The best shape of cluster for the spinless t–V model on the breathing kagome lattice at n = 1/3

Spinless fermions move on an infinite two-dimensional lattice with sites A, B and C in each cell. Each cell's bonds, with the far end's cell offset in brackets, are of two types:
  α (up triangles): A–B, A–C, B–C, with t = 1, V = 1
  β (down triangles): B–A(1,0), C–A(0,1), B–C(1,−1), with t = 0.3, V = 0.3
Each site has four bonds.

  H = Σ_bonds [−t T_ij + V n_i n_j],

with T_ij = c†_i c_j + h.c. and n_i = c†_i c_i. There are n = 1/3 fermions per site, or 1 per cell, and e is the ground-state energy per site.

Which of these clusters of nine sites gives the highest lower bound on e? Sites are named by position, so B10 is site B of cell (1,0).
  (a) B01 C01 A02 A11 B11 C11 A12 C20 A21
  (b) A01 B01 C01 A02 B02 A10 C10 C11 A12
  (c) A01 B01 C01 A02 B02 A10 C10 A11 B11
  (d) A01 B01 C01 A02 B02 C02 C10 B11 C11
  (e) B02 B03 B11 C11 A12 C12 A13 C20 A21
  (f) B01 C01 B02 C10 A11 B11 C11 A12 C20
  (g) A01 B01 C01 A02 B02 C02 A10 B10 C10
  (h) A00 B00 C00 A01 B01 C01 A10 B10 C10
  (i) A01 B01 C01 A10 B10 C10 A11 B11 C11

Bounds are rounded outwards (lower ones down, upper ones up). Gaps come from the printed numbers.

Averaging a ground state over the lattice's symmetries keeps its energy and gives equivalent terms equal means. All sites are equivalent. So if a cluster operator h has the same total coefficient, for each type of term, as one cell of H − μ Σ n_i, then 3e − μ = ⟨h⟩, which is at least the lowest level λ of h over all sectors of particle number. Each bound has its own best μ, and a cluster's means refer to a mixture of the lowest states of h with the right density. A cell has three α bonds and three β bonds, so with the sites numbered as listed, equal weights are:
cluster | bonds | shape | weight of a bond (α, β) | of a site
(a) | α 12 45 46 56, β 14 23 58 59 67 89 | two triangles, four dangling sites | 3/4, 1/2 | 1/3
(b) | α 12 13 23 45 67, β 27 34 58 59 89 | two triangles, two dangling sites | 3/5, 3/5 | 1/3
(c) | α 12 13 23 45 67 89, β 27 28 34 78 | two triangles, four dangling sites | 1/2, 3/4 | 1/3
(d) | α 12 13 23 45 46 56 89, β 27 34 59 | two triangles, three dangling sites | 3/7, 1 | 1/3
(e) | α 34 56, β 14 15 26 27 38 39 45 67 89 | three triangles | 3/2, 1/3 | 1/3
(f) | α 12 56 57 67, β 14 15 37 38 45 69 78 | three triangles, two dangling sites | 3/4, 3/7 | 1/3
(g) | α 12 13 23 45 46 56 78 79 89, β 29 34 | three triangles | 1/3, 3/2 | 1/3
(h) | α 12 13 23 45 46 56 78 79 89, β 27 34 59 | three triangles, 6-ring | 1/3, 1 | 1/3
(i) | α 12 13 23 45 46 56 78 79 89, β 26 27 67 | four triangles | 1/3, 1 | 1/3

Upper bounds come from trial states. Uncorrelated sites, filled at random, have energy 13/90. A Hartree–Fock state with about equal densities on all sites gives e ≤ −0.64429. Separate strips holding 5/6 of the bonds, in matrix-product states of bond dimension 20, give e ≤ −0.64104. A gap is the distance from a lower bound to −0.64429, relative to the energy 13/90 + 0.64429 ≈ 0.78873 gained over the uncorrelated sites.

Each bound is at its best μ. N lists the particle numbers in one optimal mixture, with uncertified probabilities.
cluster | equal weights | optimized weights | gap | N | seconds
(a) | −0.79138 | −0.65789 | 1.7% | 2 (0.253), 3 (0.494), 4 (0.253) | 0.7
(b) | −0.81225 | −0.67369 | 3.7% | 2 (0.134), 3 (0.733), 4 (0.133) | 0.6
(c) | −0.69985 | −0.65800 | 1.7% | 2 (0.15), 3 (0.70), 4 (0.15) | 0.4
(d) | −0.72241 | −0.66779 | 3.0% | 3 (0.99), others (0.01) | 0.4
(e) | −1.01509 | −0.72550 | 10% | 2 (0.19), 3 (0.71), 5 (0.10) | 0.3
(f) | −0.78448 | −0.65405 | 1.2% | 3 | 0.7
(g) | −0.68801 | −0.66801 | 3.0% | 2 (0.02), 3 (0.96), 4 (0.02) | 0.4
(h) | −0.67208 | −0.66603 | 2.8% | 3 | 0.1
(i) | −0.67244 | −0.65189 | 0.96% | 2 (0.014), 3 (0.972), 4 (0.014) | 0.2

Cluster (i) is best after optimization, while with equal weights (h) is best. Reweighting helps (e) most, by 0.28959.

The weights of (e), at μ = −1.48, round to
  h = −3(T_34 + T_56)/2 − 0.38(T_14 + T_15)/2 − 0.04(T_26 + T_38 + T_39 + T_67)/4 − 0.48 T_45 + 3(n_3 n_4 + n_5 n_6)/2 + 0.26(n_1 n_4 + n_1 n_5)/2 + 0.08(n_2 n_6 + n_3 n_8 + n_3 n_9 + n_6 n_7)/4 + 0.56 n_4 n_5 − 0.14 n_1 − 0.02(n_2 + n_7 + n_8 + n_9)/4 + 2.25(n_3 + n_6)/2 + 2.35(n_4 + n_5)/2.
With 0, 1, 2, … fermions the lowest levels are about 0.00, −0.683, −0.697, −0.698, −0.697, −0.697, −0.687, −0.62, 3.47, 8.34. The proved minimum gives e ≥ [−0.69751 − 1.48]/3 ≥ −0.72584. A separate certificate, not shown, has less rounded coefficients, and its own minimum over all particle numbers gives −0.72550.

The weights of (f), at μ = 0.133, round to
  h = −0.702 T_56 − 1.609 T_57 − 0.689 T_67 + 0.017 T_14 − 0.21 T_15 − 0.423(T_37 + T_78)/2 + 0.017 T_38 − 0.211 T_45 − 0.09 T_69 − 0.001 n_1 n_2 + 0.997 n_5 n_6 + 0.964 n_5 n_7 + 1.04 n_6 n_7 + 0.005 n_1 n_4 + 0.215 n_1 n_5 + 0.401(n_3 n_7 + n_7 n_8)/2 + 0.004 n_3 n_8 + 0.201 n_4 n_5 + 0.074 n_6 n_9 − 0.054 n_1 − 0.099(n_3 + n_8)/2 − 0.05 n_4 + 0.221 n_5 − 0.62 n_6 + 0.212 n_7 − 0.009 n_9.
The levels are about 0.00, −2.094, −2.095, −2.096, −2.096, −2.095, −2.092, −2.04, −0.74, 3.50. The proved minimum gives e ≥ [−2.09579 + 0.133]/3 ≥ −0.65427. A separate certificate with less rounded coefficients gives −0.65405.

For (i), at μ = −1.492, h is the sum over rows of the coefficient times the average of the operators.
operators | equal share | mean at equal shares (uncertified) | optimized coefficient, rounded
T_ij on α bonds, total −3:
  T_12, T_23, T_46, T_56, T_78, T_79 | 2/3 | 0.60 | −3.875
  T_13, T_45, T_89 | 1/3 | 0.70 | 0.875
n_i n_j on α bonds, total 3:
  n_1 n_2, n_2 n_3, n_4 n_6, n_5 n_6, n_7 n_8, n_7 n_9 | 2/3 | 0.01 | 3.421
  n_1 n_3, n_4 n_5, n_8 n_9 | 1/3 | 0.00 | −0.421
n_i, total 4.476:
  n_1, n_3, n_4, n_5, n_8, n_9 | 2/3 | 0.35 | 1.458
  n_2, n_6, n_7 | 1/3 | 0.30 | 3.018
The terms that leave no choice add −0.9(T_26 + T_27 + T_67)/3 + 0.9(n_2 n_6 + n_2 n_7 + n_6 n_7)/3.
The levels are about 0.00, −0.445, −0.464, −0.464, −0.464, −0.459, −0.448, 1.82, 4.99, 8.38. The proved minimum gives e ≥ [−0.46368 − 1.492]/3 ≥ −0.65190. A separate certificate with less rounded coefficients gives −0.65189. Equal weights let ⟨T_13⟩ exceed ⟨T_12⟩ by 0.10, and the optimum brings both to about 0.65.

The gap 0.00760 of (i) splits among the terms of H by the difference of their uncertified means:
term | coefficient per site | mean in the bound | in the best trial state | part of the gap
T_ij on α bonds | −1 | 0.6502 | 0.6576 | −0.0074
T_ij on β bonds | −0.3 | 0.1201 | 0.0755 | 0.0134
n_i n_j on α bonds | 1 | 0.0042 | 0.0030 | −0.0012
n_i n_j on β bonds | 0.3 | 0.1004 | 0.1097 | 0.0028

Two shapes can share H, each adding its own λ. Pairing (i) with (a), (b), (c), (d), (e), (f), (g) or (h) gains nothing at this precision.

Result: −0.65189 ≤ e ≤ −0.64429, a gap of 0.96%. The lower bound comes from the separate certificate for cluster (i).

With V set to zero, the optimized bounds become (a) −0.69526, (b) −0.71091, (c) −0.69534, (d) −0.70511, (e) −0.75147, (f) −0.69121, (g) −0.70534, (h) −0.70315 and (i) −0.68837, so the lead is unchanged.